Searching for the best lower bound from a fixed number of operators: 5 electrons in 4 orbitals of CCl at 2.25 Å

CCl, with its nuclei 2.25 Å apart along z. We keep 5 electrons in 4 delocalized ROHF/cc-pVDZ orbitals of the doublet, named by their main parts, and freeze the other 18. Filled in the mean field: 1 = σ(C–Cl) + s(C), 2 = σ(C–Cl) − s(C). Half filled: 3 = p(C). Empty: 4 = σ*(C–Cl).

Let a_p and b_p remove an up and a down electron from orbital p, and E_pq = a_p†a_q + b_p†b_q. Then H = Σ h_pq E_pq + ½ Σ (pq|rs) (E_pq E_rs − δ_qr E_ps) is defined by these rounded integrals, with h_pq = h_qp and (pq|rs) = (qp|rs) = (rs|pq). Any others are set to zero. That can drop small repulsion integrals. With that and the rounding, this H is only a model of the active space. Energies are in millihartree.
h11 = −2571, h22 = −1992, h33 = −2225, h44 = −2004, h12 = 81, h14 = −191, h24 = −274
(11|11) = 545, (11|22) = 396, (11|33) = 549, (11|44) = 490, (22|22) = 430, (22|33) = 371, (22|44) = 418, (33|33) = 606, (33|44) = 472, (44|44) = 496
(12|12) = 86, (13|13) = 107, (14|14) = 84, (23|23) = 20, (24|24) = 122, (34|34) = 25
(11|12) = −49, (11|14) = 62, (11|24) = 106, (22|12) = 26, (22|24) = −20, (33|12) = −74, (33|14) = 58, (33|24) = 118, (44|12) = −6, (44|14) = 55, (44|24) = 55
(12|14) = 33, (12|24) = −78, (13|23) = −33, (13|34) = 19, (14|24) = 14, (23|34) = 8

E₀ is the lowest energy of this finite-basis H for N↑ = 3 up and N↓ = 2 down electrons. Write u_p = a_p†a_p and d_p = b_p†b_p for the occupations. ⟨H⟩ is linear in the moments, the expectation values of normal-ordered products, which make up the reduced density matrices (RDMs). As H is real, we can take the state to be real, so that a product and its adjoint have the same moment. Minimizing ⟨H⟩ over all values of the moments that meet a chosen set of necessary conditions is a semidefinite program, and gives a lower bound (the variational 2-RDM method, or bootstrap).

The N-representability conditions that we impose are:
- Sum rules: ⟨(N↑ − 3)X⟩ = ⟨(N↓ − 2)X⟩ = 0, where X is 1, a_p†a_q or b_p†b_q.
- Box bounds: a product of occupations has a moment between 0 and 1, and any other moment is within ±0.5.
- ⟨A†A⟩ ≥ 0 for each single operator A that is a product of one or two creators or annihilators.
- The square O†O has ⟨O†O⟩ ≥ 0 for every real combination O of the operators in a chosen basis, so that their moment matrix ⟨A†B⟩ is positive semidefinite. It has a block for each way of changing N↑ and N↓: a†a (with b†b and 1), a†b, b†a, aa, ba, bb, a†a†, a†b†, b†b†, a, b, a† and b†. Complete blocks give the P (pair), Q (hole pair) and G (particle–hole) conditions.

This H is small enough to diagonalize, so we do that first. To make a trial state, we take the main kets of the exact lowest state, and optimize and round their amplitudes. This trial state, which we don't normalize, gives an upper bound. In its kets, pq creates the singlet pair a_p†b_q† + a_q†b_p†, pp creates a_p†b_p†, and a lone p creates a_p†.
ψ = 500|11 22 3⟩ − 96|11 44 3⟩ − 31|22 44 3⟩ − 27|11 23 4⟩ − 20|13 22 4⟩ + 4|11 24 3⟩ + 4|12 44 3⟩ − 3|13 44 2⟩
Its energy is U ≈ −7281.937, and its correlation energy, counted from its first ket, is 31. The orbitals hold 1.99, 1.92, 1.00 and 0.09 electrons. By the gap we mean U minus the lower bound, and by a gain or loss a rise or fall of the lower bound. We also solve with complete blocks beforehand, and use that bound and E₀ to judge our progress and decide when to stop.

We start with the operators that come nearest to annihilating ψ, those whose ⟨A†A⟩ in ψ is under 0.2 times its average over all states with this number and spin:
Block a†a: all but the constant, u1, u2, u3, a4†a1, a4†a2, a4†a3, d1, d2, b3†b1, b3†b2, b4†b1 and b4†b2
Block a†b: all but a2†b1, a2†b4, a4†b1 and a4†b2
Block b†a: all but b3†a1, b3†a2, b3†a3, b4†a1, b4†a2 and b4†a3
Block aa: a4a1, a4a2, a4a3
Block ba: all but b1a1, b2a1, b1a2, b2a2, b1a3 and b2a3
Block bb: all but b2b1 and b4b1
Block a†b†: all but a2†b2†, a2†b3†, a4†b3† and a4†b4†
Block b†b†: all but b2†b3† and b3†b4†
Block a: a4
Block b: b3, b4
Block a†: all but a4†
Block b†: b1†, b2†
The bound is then −7573.9.

We may add 6 operators, and want the smallest gap. We first choose them greedily. At each step we look for single operators or small groups that would rule out the current minimizer, and shortlist them, mainly by cheap estimates that use ψ. We try each candidate by solving again, and keep the one that raises the bound most per operator. Those that we show or work through are picked afterwards: the winner, and a sample that favours large gains and violations. Choices are made before rounding, and ties or very near ties are broken arbitrarily. Gains, losses and computed bounds follow from the rounded gaps, so a very small gain or loss shows as zero. Moments, matrix entries, weights and other diagnostics are each rounded from unrounded values, so they can disagree in the last digits, or show as zero when small. Numbers are computed in floating point unless they are called proved. Proved bounds are rounded outwards, and the windows between them come from the printed numbers, as do percentages. By the minimizer we mean the optimal moments, taken near their analytic centre if they aren't unique.

The dual solution is a certificate: it writes ⟨H⟩ as the bound plus nonnegative terms, such as weighted squares. A term's slack is its value in ψ, so the slacks add up to the gap and show where the bound, or ψ, falls short. In a tight certificate, an operator's square can therefore have a large weight only if the operator nearly annihilates ψ. A certificate's split into squares isn't unique, so squares that we quote in different places can come from different splits.

Step 1. The gap is 292.0. We try 45 candidates, and show 9.
Terms with most slack, taking at most one from each block: 244(0.5 + ⟨a2†b2†b4a4⟩) has 77; 168(0.5 + ⟨a1†b1†b4a4⟩) has 74; 41(0.5 + ⟨u3b2†b4⟩) has 20.
(a) The minimizer has ⟨u2u3⟩ = 0.18 (0.96 in ψ), ⟨u3a2†a4⟩ = 0.39 (0.06 in ψ; coefficient 220 in ⟨H⟩, counting every term with this moment) and ⟨u3u4⟩ = 0.09. For O = a4a3 + 0.9 a3a2,
⟨O†O⟩ = ⟨u3u4⟩ + 0.81⟨u2u3⟩ − 1.8⟨u3a2†a4⟩ = 0.09 + 0.15 − 0.70 = −0.46, against 0.72 in ψ.
Adding a3a2 gains 2.4.
(b) The minimizer has ⟨u4⟩ = 0.86 (0.05 in ψ) and ⟨a1†b2†b4a4⟩ = −0.5 (−0.01 in ψ; coefficient 28 in ⟨H⟩). For A = a4†b4†, B = a1†b2† and C = a1†b4†,
⟨A†A⟩ = 1 − ⟨u4⟩ − ⟨d4⟩ + ⟨u4d4⟩ = 0.11
⟨A†B⟩ = ⟨a1†b2†b4a4⟩ = −0.5, ⟨B†B⟩ = 1 − ⟨u1⟩ − ⟨d2⟩ + ⟨u1d2⟩ = 0.02
⟨A†C⟩ = −⟨a1†a4⟩ + ⟨d4a1†a4⟩ = −0.50, ⟨B†C⟩ = −⟨b2†b4⟩ + ⟨u1b2†b4⟩ = −0.02, ⟨C†C⟩ = 1 − ⟨u1⟩ − ⟨d4⟩ + ⟨u1d4⟩ = 0.02
So O = A + 0.8B + 0.8C has ⟨O†O⟩ = −1.5, against 0.87 in ψ.
Adding a4†b4† would constrain ⟨a1†b1†b4a4⟩, ⟨a2†b1†b4a4⟩ and ⟨a1†b2†b4a4⟩, whose box-bound terms have slack 74 + 14 + 14 = 102. It gains 132.6.
Gains from other candidates: a4†a1 → 97.0; a4†a2 → 88.0; a4†b1 → 112.8; a4†b2 → 42.9; b3†a3, b4†a1 and b4†a2 → 138.5; b4†a1 → 70.0; b3†b4† → 5.3.
We keep a4†b4†, which puts a pair into σ*(C–Cl). The new certificate has a4†b4† in the square of a1†b1† + 0.32 a4†b4† + 0.19 a3†b3† + 0.17 a1†b2† + …, with weight 262, and its cross terms with a4†b4† supply all of the coefficient 168 of ⟨a1†b1†b4a4⟩ in ⟨H⟩.

Step 2. The gap is 159.4. We try 43 candidates.
Slack in each block or other part of the certificate, leaving out any that rounds to zero: box bounds 116, single operators 10, a†a 11, a†b 1, b†a 4, ba 1, a†b† 16.
Terms with most slack: 244(0.5 + ⟨a2†b2†b4a4⟩) has 77; 38(0.5 + ⟨a3†b1†b3a4⟩) has 18.
The off-diagonal moments that lower the minimizer's energy most, relative to ψ, are ⟨u3b2†b4⟩ = −0.5 (0.00 in ψ; coefficient 236 in ⟨H⟩), ⟨a2†b2†b4a4⟩ = −0.5 (−0.18 in ψ; coefficient 244 in ⟨H⟩) and ⟨u1b2†b4⟩ = −0.25 (0.00 in ψ; coefficient 212 in ⟨H⟩).
As a check, we then solve for each operator not yet in block a†a, with these gains: the constant → 0.4; u1 → 0.1; u2 → 15.0; u3 → 14.4; a4†a1 → 0.4; a4†a2 → 67.2; a4†a3 → 22.1; d1 → 0.4; d2 → 0.9; b3†b1 → 0.1; b3†b2 → 0.5; b4†b1 → 1.9; b4†b2 → 78.7.
And for each not yet in block a†b: a2†b1 → 4.5; a2†b4 → 26.5; a4†b1 → 18.4; a4†b2 → 8.7.
And for each not yet in block b†a: b3†a1 → 0.4; b3†a2 → 0.0; b3†a3 → 22.5; b4†a1 → 0.3; b4†a2 → 28.3; b4†a3 → 14.4.
And for each not yet in block ba: b1a1 → 0.1; b2a1 → 0.1; b1a2 → 0.1; b2a2 → 38.2; b1a3 → 14.8; b2a3 → 20.5.
And for each not yet in block bb: b2b1 → 0.1; b4b1 → 0.0.
And for each not yet in block a†b†: a2†b2† → 128.3; a2†b3† → 2.3; a4†b3† → 23.8.
And for each not yet in block b†b†: b2†b3† → 0.0; b3†b4† → 0.1.
The best of these is also the best of our candidates. We keep a2†b2†, which puts a pair into σ(C–Cl) − s(C). To see why a2†b2† and a4†b4† go together, note that a2†b2†|11 44 3⟩ = a4†b4†|11 22 3⟩. These kets have amplitudes −96 and 500 in ψ, so they cancel in a2†b2† + 0.19 a4†b4†. Its square averages to less than 0.00001 in ψ, against 0.035 for a2†b2† alone. The new certificate has a2†b2† in the square of a2†b2† + 0.3 a1†b1† + 0.23 a4†b4† − 0.18 a4†b1† + …, with weight 533, and its cross terms with a2†b2† supply all of the coefficient 244 of ⟨a2†b2†b4a4⟩ in ⟨H⟩.

In tables, O combines the new operators, and perhaps some already in the basis, so that its square has a negative average at the minimizer.

Steps 3 to 6, showing only what we keep:
step | gap | add | O | ⟨O†O⟩ | in ψ | gain
3 | 31.1 | a4†b3† | a3†b1† + 0.4 a4†b3† | −0.25 | 0.12 | 24.7
4 | 6.41 | a4†b2 | a2†b2 + 0.2 a4†b2 | −0.032 | 0.018 | 3.42
5 | 2.992 | a4†a2 | b2†b4 + 0.2 a4†a2 | −0.024 | 0.0003 | 1.225
6 | 1.767 | a2†b1 | a3†b3 + 0.9 a1†b2 + 0.7 a2†b1 | −0.019 | 0.0053 | 0.937

With 6 operators added, the bound is −7282.767 and the gap is 0.830.

Later choices can make earlier ones redundant, so we next try swaps. We take out each of the added operators in turn, try up to 20 likely others in its place, and list the best of them. For up to seven rounds we make the best swap, unless it gains very little. After the first round, a table may show only the best swap and a random sample of the others.

Swap 1. The gap is 0.830.
Terms with most slack: the square of a3†a4 + 0.99 a3†a1 + 0.06 b3†b4 − 0.05 a3†a2 + … with weight 23 has 0.19; the square of a3†b1† + 0.41 a1†b3† + 0.27 a3†b2† + 0.09 a4†b3† + … with weight 227 has 0.15.
take out | gap without it | put in | gap then
a4†a2 | 2.340 | a2†b4 | 1.429
a2†b1 | 1.767 | a2†b3† | 0.894
a4†b2 | 1.837 | a2†b4 | 0.814
a2†b2† | 58.1 | a2†b4 | 14.64
a4†b3† | 18.97 | a4†b1 | 2.059
a4†b4† | 122.6 | a4†b1 | 45.5
Without a4†b2, the minimizer has ⟨d2⟩ = 0.953 (0.962 in ψ), ⟨u2b2†b4⟩ = 0.0101 (0.0069 in ψ; coefficient −40 in ⟨H⟩), ⟨d4⟩ = 0.037, ⟨u2d2⟩ = 0.951, ⟨u2d4⟩ = 0.009 and ⟨b2†b4⟩ = −0.007. For O = a2†b2 + 0.5 a2†b4,
⟨O†O⟩ = [⟨d2⟩ − ⟨u2d2⟩] + 0.25[⟨d4⟩ − ⟨u2d4⟩] + [⟨b2†b4⟩ − ⟨u2b2†b4⟩] = 0.0020 + 0.0070 − 0.0171 = −0.0081, against 0.0012 in ψ.
We swap a4†b2 for a2†b4.

Swap 2. The gap is 0.814.
take out | gap without it | put in | gap then
a4†a2 | 2.326 | a4†b2 | 1.429
a2†b1 | 1.958 | a2†b3† | 0.932
a2†b4 | 1.837 | a4†b2 | 0.830
a2†b2† | 45.7 | a4†b2 | 14.64
a4†b3† | 26.23 | a4†a3 | 2.456
a4†b4† | 139.4 | b4†a1 | 57.1
These swaps would gain very little, if anything, so we stop.

A greedy search favours the blocks that it has already opened. So for each block that lacks more than 4 operators at the start, we also try filling it first, and using the others only once it stops gaining. In both stages we undo any last steps that gain little per operator. These are the operators picked, with the gap after each:
Block a†a first: a4†a1 → 195.0; a4†a2 → 123.4; b4†b2 → 92.1; a4†a3 → 70.0; u2 → 50.2; d1 → 27.45.
Block b†a first: b4†a1 → 222.0; b4†a2 → 185.9; b3†a3 → 153.5; b4†a3 → 141.3; a2†b2† → 76.7; a4†b4† → 7.27.
Block ba first: b1a1 → 238.6; b2a2 → 169.8; b2a3 → 134.6; b1a3 → 120.2; b1a2 → 105.8; b2a1 → 92.5.
Block a†a† first: we find no operator or small group in it that is worth adding.
We also try a beam search, with a tighter shortlist. It extends each basis by only its most promising candidates, and keeps the best four such bases of each size, counting those with equal gaps as one. It picks these, with the gap after each: a4†b4† → 159.4; a2†b2† → 31.1; a4†b3† → 6.41; a4†a2 → 3.17; a2†b1 → 1.837; a2†b4 → 0.814.

We can also work downwards, by completing blocks and then repeatedly dropping the new operators that the certificate needs least, until few enough are left:
blocks completed | new operators | gap with them all | left after pruning | gap
all | 54 | 0.018 | u2, d2, a4†b2, a2†b2†, a4†b3†, a4†b4† | 2.320
We also try completing block a†a, but even that doesn't beat the greedy choice, so we don't prune it.

The best choice that we kept is a4†a2, a2†b1, a2†b4, a2†b2†, a4†b3† and a4†b4†, with a gap of 0.814 against the greedy 0.830. It has 5 operators in common with the greedy choice.

Completing every block, which gives all of P, Q and G, would leave a gap of 0.018. Adding the T1 and T2 conditions as well, ⟨O†O + OO†⟩ ≥ 0 for every cubic O, would leave 0.018.

The sum-of-squares certificate for the conditions that we chose, rounded to rational numbers and verified in exact arithmetic, proves E₀ ≥ −7282.752. These are some of its main squares:
weight | operator | slack
500 | a1†b1† + 0.43 a2†b2† + 0.26 a1†b4† + 0.21 a3†b3† + … | 0.02
394 | a2†b2† + 0.41 a2†b1† − 0.24 a4†b1† + 0.18 a4†b4† + … | 0.001
225 | a2†b2 − 0.42 a4†b4 + 0.37 a2†b4 + 0.19 a1†b4 + … | 0.001
187 | a1†b2 + 0.42 a2†b1 + 0.42 a3†b3 − 0.14 a1†b1 + … | 0.05
95 | a1†a2 − 0.8 b2†b4 + 0.59 b1†b4 − 0.48 d3 + … | 0.19
62 | b1†b2 + 0.54 b1†b4 − 0.49 b2†b4 + 0.37 u4 + … | 0.08
Since a1†b1† puts an electron into the nearly full σ(C–Cl) + s(C), it nearly annihilates ψ, and its square averages to only 0.0037 there.
Since a2†b1† puts an electron into the nearly full σ(C–Cl) + s(C), it nearly annihilates ψ, and its square averages to only 0.0001 there.

With the trial state, we have proved −7282.752 ≤ E₀ ≤ −7281.937, a window of 0.815, or 2.6% of ψ's correlation energy. Our earlier diagonalization gave E₀ ≈ −7281.955, so the lower bound is off by 0.797 and the upper by 0.018.